A bulk donor with Weyl spin–orbit coupling, in a Zeeman field

In effective atomic units, H = ½p² + 1.5σ·p − 0.05σ_z − 1/r, with Pauli matrices σ. Enclose E, the lowest level with J_z = L_z + σ_z/2 = 1/2, in the 3D continuum.

Bounds, including intermediate ones, are rounded outwards (lower ones down, upper ones up). Gaps and percentages come from the printed numbers.

Without the attraction, H₀ has the lowest band ½p² − √((1.5p_x)² + (1.5p_y)² + (1.5p_z − 0.05)²). At its minimum the spin lies along the field, and the energy is E₀ = −1.5²/2 − 0.05 = −1.175.

Absorbing the coupling into a matrix gauge field costs at most (2.25 + 2.25 + 2.25)/2, so the diamagnetic inequality gives E ≥ −0.5 − 3.375 − 0.05 = −3.925. Giving 0.195p² to the attraction puts its lowest level in this sector, n = 1, at −0.5/0.39. Then the band of H₀ − 0.195p² starts at −1.5²/1.22 − 0.05 ≥ −1.895. Together, E ≥ −3.178. From above, the trial function e^(−λr) with nℓ, m, spin = 1s, 0, ↑ has ⟨H⟩ = 0.5λ² − λ − 0.05, and λ = 1 gives E ≤ −0.55.

To prove E ≥ ε, show that H − ε has no negative eigenvalue. For a share t of the kinetic energy, write H − ε = [t(p² + λ²)/2 − 1/r] + W. The bracket is diagonal in the Sturmians, which are Coulomb functions with the common exponent λ and ⟨1/r⟩ = 1, here times i^ℓ. Its entries are tλn − 1, with n = radial nodes + ℓ + 1, so only the first few are negative. If W ≥ 0, then W ≥ WP(PWP)⁻¹PW for any projector P (Aronszajn), and with P on a few Sturmians that leaves a finite matrix. For one function φ, with w = ⟨s, Wφ⟩ on each Sturmian s, the determinant changes sign, so that one negative eigenvalue is lifted, if ⟨φ, Wφ⟩ + Σw²/(tλn − 1) < 0. Sturmians left out of a table have w = 0.

Take t = 0.34, λ = 2.2 and ε = −2.58. Then the band of H₀ − 0.17p² starts at −1.5²/1.32 − 0.05 = −193/110. That is at least ε + tλ²/2 = −1.7572, so W ≥ 0. For the single Sturmian φ with nℓ, m, spin = 1s, 0, ↑,
  Wφ = [1.452/r + 0.16 + 1.5σ·p − 0.05σ_z]φ.
The table has each operator's element between s and φ at λ = 1. By scaling, w is their sum with the weights 0.16/2.2 ≈ 0.072727, 1.5 and −0.05/2.2 ≈ −0.022727, plus 1.452 for s = φ.
s (nℓ, m, spin) | overlap | σ·p | σ_z | w | tλn − 1 | w²/(tλn − 1)
1s, 0, ↑ | 1 | 0 | 1 | 1.502 | −0.252 | −8.952
2s, 0, ↑ | −√2/2 | 0 | −√2/2 | −0.03536 | 0.496 | 0.0025
2p, 1, ↓ | 0 | −1 | 0 | −1.500 | 0.496 | 4.536
2p, 0, ↑ | 0 | √2/2 | 0 | 1.061 | 0.496 | 2.270
The last column and ⟨φ, Wφ⟩ = 1.502 add up to −0.64 < 0. That lifts the bracket's only negative entry, so E ≥ −2.58.

A mixture φ = Σ c·s does better, at t = 0.26, λ = 2.5 and ε = −2.42. Then the band of H₀ − 0.13p² starts at −1.5²/1.48 − 0.05 = −581/370. That covers ε + tλ²/2 = −1.6075. With ⟨X⟩ for ⟨s, Xφ⟩ at λ = 2.5,
  w = ⟨s, Wφ⟩ = 1.85·n·c − 0.705⟨1⟩ + 1.5⟨σ·p⟩ − 0.05⟨σ_z⟩.
s (nℓ, m, spin) | c | ⟨1⟩ | ⟨σ·p⟩ | ⟨σ_z⟩ | w | tλn − 1 | w²/(tλn − 1)
1s, 0, ↑ | 15 | 6.283 | −8.828 | 6.283 | 9.764 | −0.35 | −272.4
2s, 0, ↑ | −1 | −5.0426 | 0 | −5.0426 | 0.1072 | 0.3 | 0.038
2p, 1, ↓ | 6 | 4.800 | −15.00 | −4.800 | −3.444 | 0.3 | 39.54
2p, 0, ↑ | −4 | −3.20000 | 10.6066 | −3.20000 | 3.526 | 0.3 | 41.44
3s, 0, ↑ | 0 | 0.4899 | 5.097 | 0.4899 | 7.276 | 0.95 | 55.73
3p, 1, ↓ | 0 | −2.400 | 1.414 | 2.400 | 3.693 | 0.95 | 14.36
3p, 0, ↑ | 0 | 1.600 | −1.000 | 1.600 | −2.708 | 0.95 | 7.719
3d, 1, ↓ | 0 | 0 | −0.3431 | 0 | −0.5147 | 0.95 | 0.28
3d, 0, ↑ | 0 | 0 | 0.2802 | 0 | 0.4203 | 0.95 | 0.19
Here Σ cw = 111.6 and the last column sums to −113.1. Their total is negative, so E ≥ −2.42.

Now P takes all Sturmians with n ≤ N. The upper bound is Rayleigh–Ritz's in the same shells, with its own λ, and both are checked in interval arithmetic.
N | functions | λ | t | lower | upper | gap/binding | seconds, given λ
1 | 1 | 2.2 | 0.34 | −2.58 | −0.5 | 1.8 | 0.009
2 | 4 | 2.2 | 0.3 | −2.386 | −2.17 | 0.19 | 0.009
3 | 9 | 2.2 | 0.287 | −2.327 | −2.264 | 0.056 | 0.01
5 | 25 | 2.2 | 0.283 | −2.3062 | −2.3033 | 0.0026 | 0.01
7 | 49 | 2.2 | 0.28 | −2.305197 | −2.305075 | 1.1e-4 | 0.01
10 | 100 | 2.2 | 0.28 | −2.30515040 | −2.30514958 | 7.3e-7 | 0.02
The binding energy obeys 1.13014958 ≤ E₀ − E ≤ 1.13015040, and relative gaps use its lower end. The earlier lower bounds fall short of the best upper one by 143% (diamagnetic inequality), 77% (shared kinetic energy), 24% (one-function projection) and 10% (mixture).

Perturbation theory from −1/2 adds −0.05 at first order, and −3.375 (ℓ = 1) at second order. Its total, −3.93, is below the best lower bound by 144% of the binding energy.

Keeping only the lowest angular momenta, at N = 7 and the same λ, with t searched afresh:
max ℓ | its weight in ψ at N = 10 (uncertified) | lower | upper
0 | 0.5841 | −2.56 | −0.5
1 | 0.4153 | −2.30542 | −2.30450
2 | 5.0e-4 | −2.305197 | −2.305075
3 | 3.5e-7 | −2.305197 | −2.305075
4 | 2.0e-10 | −2.305197 | −2.305075

The best Ritz function's moments (uncertified), with the first trial's in brackets, are ⟨1/r⟩ ≈ 1.61 (1.00), ⟨r⟩ ≈ 0.868 (1.50), ⟨σ·p⟩ ≈ −1.97 (0) and ⟨σ_z⟩ ≈ 0.481 (1.00).

Other levels, bounded the same way:
sector | level | lower | upper | level − E ≥ | ≤
J_z = −1/2 | 1 | −2.2614 | −2.2613 | 0.0437 | 0.0439
J_z = 3/2 | 1 | −1.7204 | −1.7203 | 0.5847 | 0.5849
J_z = −3/2 | 1 | −1.6968 | −1.6966 | 0.6083 | 0.6086

Varying the Zeeman field:
Zeeman field | E₀ | binding at least | at most
0 | −1.125 | 1.1571 | 1.1572
0.025 | −1.15 | 1.1433 | 1.1434
0.05 | −1.175 | 1.1301 | 1.1302
0.1 | −1.225 | 1.1051 | 1.1052
0.2 | −1.325 | 1.0603 | 1.0604